The band edge of a layered potential

(a) A particle on the line has H = −d²/dx² + V (ħ²/2m = 1). V is periodic, and each period has layers of widths w = (1, 1, 1/4, 1/4) and heights h = (0, 2, 8, 4). Enclose the bottom E₀ of the spectrum.
(b) As in (a), with h = (0, 2, 8, 6).

Bounds are rounded outwards (lower ones down, upper ones up), the free gap is rounded down, and the rank-one test's sum is rounded up. Percentages come from the rounded numbers as printed.

(a) The bottom belongs to a periodic function, and H ≥ V + W′ − W² for any W. The mean of V is μ = (2 + 2 + 1)/(5/2) = 2, an upper bound. With W′ = μ − V, W passes the interfaces at 0, 2, 2, 1/2, 0 plus a constant, so centring it gives E₀ ≥ 2 − 1² = 1.

On one period −d²/dx² ≥ Δ(1 − |1⟩⟨1|), with Δ ≤ 4π²/(Σw)², the free gap, and |1⟩ the normalized constant. By Cauchy–Schwarz, H ≥ E if E < Δ and Σw/(h + Δ − E) ≤ Σw/Δ. Here 16π²/25 > 25/4 = Δ, and E = 11/8 passes the rank-one test: 8/39 + 8/55 + 2/103 + 2/71 ≤ 0.3982 ≤ 2/5. So E₀ ≥ 11/8 = 1.375.

For an upper bound let g be periodic with mean zero and g″ = V − μ, so that ∫Vg = −∫g′². At depth t in each layer, the first-order correction is
  g = −1/10 + 27t/20 − t²: ∫g′² = 547/1200, ∫g² = 89/1200
  g = 1/4 − 13t/20: ∫g′² = 169/400, ∫g² = 49/1200
  g = −2/5 − 13t/20 + 3t²: ∫g′² = 79/1600, ∫g² = 6743/153600
  g = −3/8 + 17t/20 + t²: ∫g′² = 1477/4800, ∫g² = 2603/153600
In all ∫g′² = 593/480, ∫g² = 2701/15360 and ∫(V − μ)g² = 143/960. So 1 + (3/4)g gives E₀ ≤ 2 + (−593/512 + 429/5120)/(5/2 + 8103/81920) < 1.587.

So 1.375 ≤ E₀ ≤ 1.587, a gap of 50% of the depth below V's mean (0.428). Numerically (uncertified) E₀ ≈ 1.5721. On the same scale the lower bounds 1.000 and 1.375 miss it by 134% and 46%, and the upper bounds 2.000 and 1.587 by 100% and 3.5%.

(b) The mean of V is μ = (2 + 2 + 3/2)/(5/2) = 11/5, an upper bound. With W′ = μ − V, W passes the interfaces at 0, 11/5, 12/5, 19/20, 0 plus a constant, so centring it gives E₀ ≥ 11/5 − (6/5)² = 19/25 = 0.76.

Here 16π²/25 > 25/4 = Δ, and E = 23/16 passes the rank-one test: 16/77 + 16/109 + 4/205 + 4/173 ≤ 0.3973 ≤ 2/5. So E₀ ≥ 23/16 > 1.437.

At depth t in each layer, the first-order correction is
  g = −7/40 + 63t/40 − 11t²/10: ∫g′² = 3019/4800, ∫g² = 2063/24000
  g = 3/10 − 5t/8 − t²/10: ∫g′² = 2539/4800, ∫g² = 1103/24000
  g = −17/40 − 33t/40 + 29t²/10: ∫g′² = 889/19200, ∫g² = 168181/3072000
  g = −9/20 + 5t/8 + 19t²/10: ∫g′² = 6169/19200, ∫g² = 89701/3072000
In all ∫g′² = 2929/1920, ∫g² = 66313/307200 and ∫(V − μ)g² = 3683/16000. So 1 + (3/4)g gives E₀ ≤ 11/5 + (−2929/2048 + 33147/256000)/(5/2 + 198939/1638400) < 1.704.

So 1.437 ≤ E₀ ≤ 1.704, a gap of 52% of the depth below V's mean (0.512). Numerically (uncertified) E₀ ≈ 1.6881. On the same scale the lower bounds 0.760 and 1.437 miss it by 181% and 49%, and the upper bounds 2.200 and 1.704 by 100% and 3.1%.